How small can Cs⁵⁰⁺ be?

Cs⁵⁰⁺ (boron-like caesium) has 5 electrons and a fixed nucleus, with H = Σᵢ(−½∇ᵢ² − 55/rᵢ) + W (continuum, nonrelativistic, atomic units), where W sums 1/rᵢⱼ over 10 pairs. What do bounds on energies prove about ⟨Σrᵢ⟩, ⟨Σrᵢ²⟩ and ⟨Σ1/rᵢ²⟩ in an exact ground state, of energy E?

Bounds are rounded outwards (lower ones down, upper ones up), as are the two percentages that pin ⟨Σ1/rᵢ²⟩. The gap and percentages come from the printed numbers.

The Hartree–Fock determinant 1s² 2s² 2p ²P° gives E ≤ −4032.6. So for an observable A and any number t, a lower bound L on H + tA gives, in the ground state, t⟨A⟩ ≥ L − E ≥ L + 4032.6. Smearing the 5 electrons to Gaussians of width s lowers their repulsion, and their difference from a screening charge (charges q shaped like exp(−r²/a²)) has a positive Coulomb energy. Dropping that square gives Onsager's inequality W ≥ Σᵢu(rᵢ) − D, with u(r) = maxₛ[Σq erf(r/√(a² + s²))/r − 1/(√(2π)s)] and D = ΣΣqq′/√(π(a² + a′²)). That leaves independent electrons, whose lowest levels we add up. At t = 0, (q, a) = (0.83, 0.024), (1.58, 0.044), (2.58, 0.12) gives D ≤ 141.48 (the unrounded sum of self-energies near 11.5, 22.6, 22.1 and cross terms near 29.5, 19.7, 36.0). At a few radii, with one term for each Gaussian and the smeared electron's self-energy last, adding the terms as rounded:

r | best s | u(r) | screened charge 55 − ru
0.02 | 0.023 | 25.1 + 34.1 + 23.6 − 17.3 = 65.5 | 53.7
0.05 | 0.036 | 14.9 + 24.9 + 22.1 − 11.1 = 50.8 | 52.5
0.1 | 0.061 | 8.0 + 14.9 + 18.2 − 6.5 = 34.6 | 51.5
0.2 | 0.12 | 4.1 + 7.7 + 11.7 − 3.3 = 20.2 | 51.0

Lower bounds on the filled levels of −½∇² − 55/r + u are 1s² −1450.86, 2s² −343.51, 2p −339.30, so E ≥ −3928.04 − 141.48 ≥ −4069.6. That gap, 37.0 or 0.92% of the upper bound's size, gets divided by t, so t can't be small, while a large t distorts the atom.

The virial theorem puts the kinetic energy at T ≤ 4069.6. Hardy's inequality gives ⟨Σ1/rᵢ²⟩ ≤ 8T ≤ 32557. Filling oscillator shells, 2 × 1.5 + 3 × 2.5 = 10.5, gives ⟨Σrᵢ²⟩ ≥ 10.5²/2T ≥ 0.0135. Filling hydrogenic ones gives ⟨Σ1/rᵢ⟩ ≤ 2√((2/2 + 3/8)T) ≤ 150, so ⟨Σrᵢ⟩ ≥ 5²/150 ≥ 0.166. Adding tA to the one-electron potential, and refitting the screening, gives, around the best t:

A | t | L | ⟨A⟩
Σ1/rᵢ² | −0.01 | −4213.4 | ≤ 18080
Σ1/rᵢ² | −0.02 | −4372.8 | ≤ 17010
Σ1/rᵢ² | −0.05 | −4982.1 | ≤ 18990
Σ1/rᵢ² | 0.01 | −3939.2 | ≥ 9340
Σ1/rᵢ² | 0.02 | −3828.1 | ≥ 10225
Σ1/rᵢ² | 0.05 | −3543.7 | ≥ 9778
Σrᵢ | 700 | −3833.7 | ≥ 0.284
Σrᵢ | 1500 | −3590.9 | ≥ 0.294
Σrᵢ | 3000 | −3165.9 | ≥ 0.288
Σrᵢ² | 3000 | −3967.8 | ≥ 0.0216
Σrᵢ² | 7000 | −3861.0 | ≥ 0.0245
Σrᵢ² | 15000 | −3677.0 | ≥ 0.0237

With the term 7000r², (q, a) = (0.92, 0.025), (1.7, 0.044), (2.37, 0.093) gives D ≤ 168.42 and, per electron, the lower bounds 1s² −1435.82, 2p³ −273.64, so H + tA ≥ −3692.56 − 168.42 ≥ −3861.0. Hence ⟨Σrᵢ²⟩ ≥ (−3861.0 + 4032.6)/7000 ≥ 0.0245. Compared with t = 0, this filling has 2 more in 2p, with 2 fewer in 2s.

With the term 1500r, (q, a) = (1, 0.025), (1.76, 0.046), (2.22, 0.094) gives D ≤ 169.56 and, per electron, the lower bounds 1s² −1401.56, 2p³ −206.06, so H + tA ≥ −3421.30 − 169.56 ≥ −3590.9. Hence ⟨Σrᵢ⟩ ≥ (−3590.9 + 4032.6)/1500 ≥ 0.294.

The term −0.02/r² lowers the effective l of s states to √(¼ − 0.04) − ½ = −0.042. Then (q, a) = (1.33, 0.025), (1.38, 0.055), (2.27, 0.12) gives D ≤ 148.03 and, per electron, the lower bounds 1s² −1582.20, 2s² −358.41, 2p −343.47, so H + tA ≥ −4224.69 − 148.03 ≥ −4372.8. Hence ⟨Σ1/rᵢ²⟩ ≤ (−4372.8 + 4032.6)/(−0.02) ≤ 17010.

For comparison, per electron in the determinant's (not canonical) orbitals:

subshell | ⟨1/r²⟩ | ⟨r⟩ | ⟨r²⟩
1s | 5979 | 0.0275 | 0.00101
2s | 704 | 0.113 | 0.0149
2p | 233 | 0.0949 | 0.0108
sum over all 5 | 13599 | 0.376 | 0.0426

So ⟨Σ1/rᵢ²⟩, of which 1s supplies 88%, is pinned between 75% and 126% of the determinant's value. The bound on ⟨Σrᵢ⟩ reaches 78% (from T alone, 44%), and that on ⟨Σrᵢ²⟩, of which 2s supplies 70%, reaches 58% (from T alone, 32%). Neither gets an upper bound, since for t < 0 the energy is unbounded below.